Ising model on the breathing kagome lattice, with J₁, J₂, J₃, J₄′ and J₅

The infinite breathing kagome lattice has sites (0,0), (2,0), (0,2), repeated with periods (5,0) and (0,5), with metric R² = x² + xy + y². Each site has a spin σ = ±1, and H = Σ J σᵢσⱼ, counting each pair once, with couplings labelled by symmetry class.

class | R² | example | pairs per site
1 | 4 | (0,0) to (2,0) | 1
2 | 9 | (−3,0) to (0,0) | 1
3 | 19 | (−3,0) to (0,2) | 2
4′ | 25 | (0,2) to (5,2) | 1
5 | 39 | (0,0) to (5,2) | 2

Bound the ground-state energy per site, E₀, for (J₁, J₂, J₃, J₄′, J₅) = (5, −2, −1, −1, 1), (−2, −1, 2, 2, 2), (4, 1, −1, 1, −1), (20, 5, 3, −4, −4) and (8, 5, 1, −1, −2).

With spatial averages C = ⟨σᵢσⱼ⟩, the energy per site is E = J₁C₁ + J₂C₂ + 2J₃C₃ + J₄′C₄′ + 2J₅C₅. An inequality that holds in every state of a small cluster can be averaged over all the cluster's symmetry images. That makes it a linear constraint on these moments in any configuration, periodic or not. Below, a, b, c, … are the values on a cluster's sites, in order, and brackets give the classes of their pairs. Each step adds a constraint that the last optimum violates, and minimizes E again. The steps were picked from a wider search, with the final certificate known.

For (5, −2, −1, −1, 1), E = 5C₁ − 2C₂ − 2C₃ − C₄′ + 2C₅. Term by term, E ≥ −12 at the moments (C₁, C₂, C₃, C₄′, C₅) = (−1, 1, 1, 1, −1).
On the triangle a (−3,0), b (0,0), c (0,2) [bc in class 1; ab in 2; ac in 3], ⟨(b+c−a)²⟩ = 3 + 2C₁ − 2C₂ − 2C₃ ≥ 1, as the sum is odd, so L₁ = 1 + C₁ − C₂ − C₃ ≥ 0. It was −2 at the last optimum; now linear programming gives E ≥ −8 at (−1, 1, −1, 1, −1).
On the equilateral triangle a (0,0), b (2,0), c (0,2) [all pairs in class 1], (a+b+c)² ≥ 1 gives L₂ = 1 + 3C₁ ≥ 0. It was −2; now E ≥ −6 at (−1/3, 1, −1/3, 1, −1).
On (2,−5), (−5,0), (0,2) [all pairs in class 5], (a+b+c)² ≥ 1 gives L₃ = 1 + 3C₅ ≥ 0. It was −2; now E ≥ −14/3 at (−1/3, 1, −1/3, 1, −1/3).
On (2,0), (5,0), (0,5) [ab in 2; ac in 3; bc in 4′], (a−b+c)² ≥ 1 gives L₄ = 1 − C₂ + C₃ − C₄′ ≥ 0. It was −4/3, but (−1/3, 1/3, 1/3, 1, −1/3) still reaches −14/3.
On (0,0), (−5,2), (0,2) [ac in 1; ab in 3; bc in 4′], (a−b+c)² ≥ 1 gives L₅ = 1 + C₁ − C₃ − C₄′ ≥ 0. It was −2/3; now E ≥ −38/9 at (−1/3, 5/9, 1/9, 5/9, −1/3).
The certificate is E + 38/9 = (5/3)L₁ + (8/9)L₂ + (2/3)L₃ + (1/3)L₄ + (2/3)L₅, in which no term is negative. From above, a search of periodic cells suggests σ = −1 only where x − y ≡ 0, 2, 3, 7, 8, 10, 13, 20, 27 mod 30 (18-site cell). Per cell 12 of 18, 4 of 18, 16 of 36, 4 of 18 and 24 of 36 pairs are antiparallel, which matches the optimum, so E₀ = −38/9.
Relative to the ordering energy (a uniformly random configuration’s energy minus this one’s), 38/9, the gap went 184%, 89%, 42%, 11%, 11%, 0, and dropping one constraint reopens it to 42% (L₁), 42% (L₂), 32% (L₃), 11% (L₄) or 11% (L₅). For general couplings the multipliers are (J₄′ − 2J₂ − 2J₃)/3 on L₁, (3J₁ + J₂ + 4J₃ + J₄′)/9 on L₂, 2J₅/3 on L₃, (2J₃ − J₂ − J₄′)/3 on L₄ and (J₂ − 2J₃ − 2J₄′)/3 on L₅. Varying J₃ alone, the proof holds for −3/2 ≤ J₃ ≤ 0. Below −3/2 the structure is beaten by σ = −1 only where x − y ≡ 0, 7, 8 mod 15 (9-site cell), with moments (−1/3, −1/3, 1, −1/3, −1/3). Above 0 it is beaten by σ = −1 only where y ≡ 0, 7 mod 10 (6-site cell), with moments (−1/3, 1, −1/3, −1/3, −1/3).

For (−2, −1, 2, 2, 2), E = −2C₁ − C₂ + 4C₃ + 2C₄′ + 4C₅. With L₁ to L₅, E ≥ −31/3 at (1, 1, −1, −1, −1/3).
On (5,0), (0,2), (2,5) [all pairs in class 3], (a+b+c)² ≥ 1 gives L₆ = 1 + 3C₃ ≥ 0. It was −2; now E ≥ −23/3 at (1, 1, −1/3, −1, −1/3).
On the sites of L₁, (a−b+c)² ≥ 1 gives L₇ = 1 − C₁ − C₂ + C₃ ≥ 0. It was −4/3; now E ≥ −19/3 at (1, −1/3, −1/3, −1, −1/3).
On (0,0), (0,2), (5,2) [ab in 1; bc in 4′; ac in 5], (b+c−a)² ≥ 1 gives L₈ = 1 − C₁ + C₄′ − C₅ ≥ 0. It was −2/3; now E ≥ −17/3 at (1/3, 1/3, −1/3, −1, −1/3).
The certificate is E + 17/3 = (5/3)L₃ + L₆ + L₇ + L₈ + (1 + C₄′). Take σ = −1 only at (0,−3), (−3,0), (0,0), (2,0), (5,0), (0,2), with periods (10,0), (0,10) (12-site cell). Per cell 4 of 12, 4 of 12, 16 of 24, 12 of 12 and 16 of 24 pairs are antiparallel, which matches the optimum, so E₀ = −17/3.
Relative to the ordering energy, 17/3, the gap went 82%, 35%, 12%, 0, and dropping one constraint reopens it to 59% (L₃), 35% (L₆), 12% (L₇) or 12% (L₈). As C₂ = 1/3 + (1/3)L₃ + (1/3)L₆ − L₇ + L₈ − (1 + C₄′), any configuration within ε of E₀ has 1/3 − ε ≤ C₂ ≤ 1/3 + ε.

For (4, 1, −1, 1, −1), E = 4C₁ + C₂ − 2C₃ + C₄′ − 2C₅. With L₁ to L₈, E ≥ −20/3 at (−1/3, −1, 1, −1/3, 1).
On (0,0), (2,0), (5,2) [ab in 1; bc in 3; ac in 5], (a+b−c)² ≥ 1 gives L₉ = 1 + C₁ − C₃ − C₅ ≥ 0. It was −4/3; now E ≥ −14/3 at (−1/3, −1, 1, −1, −1/3).
On (0,−3), (−3,0), (0,0) [all pairs in class 2], (a+b+c)² ≥ 1 gives L₁₀ = 1 + 3C₂ ≥ 0. It was −2; now E ≥ −4 at (−1/3, −1/3, 1, −1, −1/3).
The certificate is E + 4 = (2/3)L₂ + 2L₉ + (1/3)L₁₀ + (1 + C₄′). Take σ = −1 only at (5,−3), (−3,0), (0,0), (2,0), (5,2), (0,5), with periods (10,0), (0,10) (12-site cell). Per cell 8 of 12, 8 of 12, 8 of 24, 12 of 12 and 8 of 24 pairs are antiparallel, and the moments are (−1/3, −1/3, 1/3, −1, 1/3), so E₀ = −4.
Relative to the ordering energy, 4, the gap went 67%, 17%, 0, and dropping one constraint reopens it to 33% (L₂), 50% (L₉) or 17% (L₁₀). The simpler choice of σ = −1 only where x − y ≡ 0, 7, 8 mod 15 (9-site cell) has moments (−1/3, −1/3, 1, −1/3, −1/3), so the certificate's nonzero term is 1 + C₄′ = 2/3, and it lies 2/3 above the lower bound.

For (20, 5, 3, −4, −4), E = 20C₁ + 5C₂ + 6C₃ − 4C₄′ − 8C₅. With L₁ to L₁₀, E ≥ −67/3 at (−1/3, −1/3, −1/3, 1, 1).
On (0,0), (5,2), (2,5) [bc in 2; ab, ac in 5], (b+c−a)² ≥ 1 gives L₁₁ = 1 + C₂ − 2C₅ ≥ 0. It was −4/3; now E ≥ −17 at (−1/3, −1/3, −1/3, 1, 1/3).
On the sites of L₈, (a+b−c)² ≥ 1 gives L₁₂ = 1 + C₁ − C₄′ − C₅ ≥ 0. It was −2/3; now E ≥ −43/3 at (−1/3, −1/3, −1/3, 1/3, 1/3).
On a (0,−3), b (−5,0), c (−3,0), d (0,0), e (2,0), f (−5,2), g (0,2), add these lines, whose means follow the arrows:
  bc + bf + cf + de + dg + eg → 6C₁
  ac + ad + cd → 3C₂
  ab + ae → 2C₃
  −fg → −C₄′
  −(bg + ef) → −2C₅
Over 2⁷ states the least sum is −4, so L₁₃ = 4 + 6C₁ + 3C₂ + 2C₃ − C₄′ − 2C₅ ≥ 0. It was −2/3; now E ≥ −203/15 at (−1/3, −1/15, −1/3, 1/5, 7/15).
The certificate is E + 203/15 = (10/3)L₂ + (6/5)L₆ + (7/5)L₁₁ + (14/5)L₁₂ + (6/5)L₁₃. Take σ = +1 only where x − y ≡ 0, 3, 8, 12, 13, 17, 22 mod 25 (15-site cell). Per cell 10 of 15, 8 of 15, 20 of 30, 6 of 15 and 8 of 30 pairs are antiparallel, which matches the optimum, so E₀ = −203/15.
Relative to the ordering energy, 203/15, the gap went 65%, 26%, 5.9%, 0, and dropping one constraint reopens it to 24% (L₂), 11% (L₆), 9.2% (L₁₁), 9.2% (L₁₂) or 5.9% (L₁₃). For general couplings the multipliers are (J₁ − 2J₂ + 2J₄′ − 2J₅)/3 on L₂, (10J₃ + 2J₄′ − 4J₂ − 4J₅)/15 on L₆, (3J₄′ − J₂ − 6J₅)/5 on L₁₁, (−2J₂ − 4J₄′ − 2J₅)/5 on L₁₂ and (2J₂ − J₄′ + 2J₅)/5 on L₁₃. Varying J₃ alone, the proof holds for J₃ ≥ 6/5.

For (8, 5, 1, −1, −2), E = 8C₁ + 5C₂ + 2C₃ − C₄′ − 4C₅. With L₁ to L₁₃, E ≥ −6 at (−1/3, −1/3, −1/3, −1/3, 1/3).
The certificate is E + 6 = (2/3)L₂ + (1/3)L₁₀ + L₁₁ + L₁₃. Take σ = −1 only where x − y ≡ 0, 2, 5, 10, 13, 18, 22, 23, 27 mod 30 (18-site cell). Per cell 12 of 18, 12 of 18, 20 of 36, 8 of 18 and 12 of 36 pairs are antiparallel, and the moments are (−1/3, −1/3, −1/9, 1/9, 1/3), so E₀ = −6.
Relative to the ordering energy, 6, dropping one constraint reopens the gap to 8.3% (L₂), 11% (L₁₀), 16% (L₁₁) or 11% (L₁₃). In this structure (0,15) and (0,0) and their periodic copies can each change at no cost, and no two share a term, so the residual entropy is at least (1/9) ln 2 per site.

The searches whose results were kept took 0.4 s.